Seven quantum particles joined as a network of 13 bonds: bounds from springs

Seven distinguishable particles of mass 1 move in the three-dimensional continuum at zero total momentum. They are bonded along 12, 14, 15, 16, 17, 23, 25, 34, 35, 45, 47, 56, 57, and H = Σpᵢ²/2mᵢ + Σ_bonds v(r), with ħ = 1. Bound the ground-state energy E for v = ln r and v = r³.

Bounds are rounded outwards (lower ones down, upper ones up), and the constants in their formulas in the safe direction. Percentages come from the printed numbers.

If the kinetic energy is at least Σap², with each p conjugate to its bond, then E is at least the sum of the lowest levels e(a) of ap² + v. The naive split divides each particle's 1/2m equally among its bonds. Any springs kr²/2 on the bonds give a split that wastes nothing: if their ground state has ⟨r²⟩ = (3/2)D on a bond, then a = kD²/2 and p = Σₗ⟨rₗ·r⟩pₗ/⟨r²⟩ (optimized Hall–Post). In the tables D, a and e are rounded down in turn, and sums count each bond of a row. For k = 1 the normal modes' z = ω² solve (z − 7)(z⁵ − 19z⁴ + 138z³ − 478z² + 789z − 497) = 0, and are 1.88, 2.45, 3.53, 4.86, 6.27, 7, so Σω = ΣD ≈ 12.17.
bonds | naive a | D | a
12 | 1/10 + 1/6 = 4/15 | 0.955800 | 0.456776
14 | 1/10 + 1/8 = 9/40 | 0.882530 | 0.389429
15 | 1/10 + 1/12 = 11/60 | 0.792953 | 0.314387
16 | 1/10 + 1/4 = 7/20 | 1.037903 | 0.538621
17 | 1/10 + 1/6 = 4/15 | 0.933955 | 0.436135
23 | 1/6 + 1/6 = 1/3 | 1.019248 | 0.519433
25 | 1/6 + 1/12 = 1/4 | 0.911310 | 0.415242
34 | 1/6 + 1/8 = 7/24 | 0.983925 | 0.484054
35 | 1/6 + 1/12 = 1/4 | 0.914739 | 0.418373
45 | 1/8 + 1/12 = 5/24 | 0.842923 | 0.355259
47 | 1/8 + 1/6 = 7/24 | 0.960627 | 0.461402
56 | 1/12 + 1/4 = 1/3 | 1.023571 | 0.523848
57 | 1/12 + 1/6 = 1/4 | 0.912764 | 0.416569

For v = ln r, scaling gives e(a) ≥ 1.04433 + (ln a)/2. The best springs obey k ∝ 1/D, solved by iteration (0.06 s) and rounded.
bond | naive e | e at k = 1 | tuned k | D | a | e
12 | 0.3834 | 0.6525 | 0.8 | 1.05814 | 0.44786 | 0.6426
14 | 0.2985 | 0.5727 | 0.89 | 0.94943 | 0.40113 | 0.5875
15 | 0.1961 | 0.4657 | 1 | 0.84693 | 0.35864 | 0.5316
16 | 0.5194 | 0.7349 | 0.7 | 1.21016 | 0.51257 | 0.7101
17 | 0.3834 | 0.6294 | 0.83 | 1.01801 | 0.43008 | 0.6224
23 | 0.4950 | 0.7168 | 0.73 | 1.15924 | 0.49050 | 0.6881
25 | 0.3511 | 0.6048 | 0.84 | 1.00402 | 0.42338 | 0.6145
34 | 0.4282 | 0.6815 | 0.77 | 1.09662 | 0.46299 | 0.6593
35 | 0.3511 | 0.6086 | 0.84 | 1.01069 | 0.42902 | 0.6212
45 | 0.2600 | 0.5268 | 0.94 | 0.90040 | 0.38103 | 0.5618
47 | 0.4282 | 0.6575 | 0.81 | 1.04984 | 0.44637 | 0.6410
56 | 0.4950 | 0.7210 | 0.71 | 1.18957 | 0.50235 | 0.7001
57 | 0.3511 | 0.6064 | 0.86 | 0.98840 | 0.42008 | 0.6106
Summing over bonds gives E ≥ 4.9405 (naive), 8.1786 (k = 1) and 8.1908 (tuned k). Parabolas α + 0.62 kr²/2 that touch v lie above it, so envelope theory gives Σα + (3/2)Σω ≤ −2.1060 + 16.5074 × √0.62, and E ≤ 10.8920. A Gaussian with variances sD has ⟨H⟩ ≤ 4.1269/s + 6.5 ln s + 4.9464, so E ≤ 8.4937 at s = 0.635. Write it as exp(−ρ²/4s). Any function of this hyperradius ρ sees at most −0.91709∇² + 13 ln ρ − 13.473 in 18 dimensions, the operator that reproduces those terms, so E ≤ 8.4340.
Thus 8.1908 ≤ E ≤ 8.4340. Relative to ⟨T⟩ = 6.5, the three splits fall short by 54%, 3.9% and 3.7%, and the envelope misses by 38%. Tuning the springs closes 5% of the gap left at k = 1.

For v = r³, scaling gives e(a) ≥ 3.45056 a^(3/5). The best springs obey k ∝ √D, solved by iteration (0.06 s) and rounded.
bond | naive e | e at k = 1 | tuned k | D | a | e
12 | 1.561 | 2.15631 | 0.97 | 0.975867 | 0.461873 | 2.17071
14 | 1.409 | 1.95950 | 0.93 | 0.909305 | 0.384478 | 1.94452
15 | 1.246 | 1.72332 | 0.89 | 0.819636 | 0.298952 | 1.67205
16 | 1.837 | 2.38045 | 1 | 1.046281 | 0.547351 | 2.40352
17 | 1.561 | 2.09730 | 0.96 | 0.956075 | 0.438758 | 2.10486
23 | 1.784 | 2.32920 | 0.99 | 1.032826 | 0.528031 | 2.35225
25 | 1.501 | 2.03643 | 0.94 | 0.934196 | 0.410179 | 2.02149
34 | 1.647 | 2.23267 | 0.98 | 1.001861 | 0.491825 | 2.25411
35 | 1.501 | 2.04563 | 0.95 | 0.935373 | 0.415588 | 2.03745
45 | 1.346 | 1.85445 | 0.91 | 0.871113 | 0.345271 | 1.82299
47 | 1.647 | 2.16938 | 0.97 | 0.982112 | 0.467803 | 2.18739
56 | 1.784 | 2.34106 | 0.99 | 1.034187 | 0.529423 | 2.35597
57 | 1.501 | 2.04033 | 0.95 | 0.936663 | 0.416735 | 2.04082
Summing over bonds gives E ≥ 20.325 (naive), 27.36603 (k = 1) and 27.36813 (tuned k). Parabolas α + 2.88 kr²/2 that touch v lie below it, so envelope theory gives Σα + (3/2)Σω ≥ −5.044 + 17.873 × √2.88, and E ≥ 25.287. A Gaussian with variances sD has ⟨H⟩ ≤ 4.4685/s + 77.764 s^(3/2), so E ≤ 27.460 at s = 0.271. Functions of its hyperradius see at most −0.99300∇² + 0.97818 ρ³ in 18 dimensions, so E ≤ 27.437.
Thus 27.36813 ≤ E ≤ 27.437. Relative to the best upper bound, the three splits fall short by 26%, 0.26% and 0.25%, and the envelope misses by 7.8%. Tuning the springs closes 3% of the gap left at k = 1.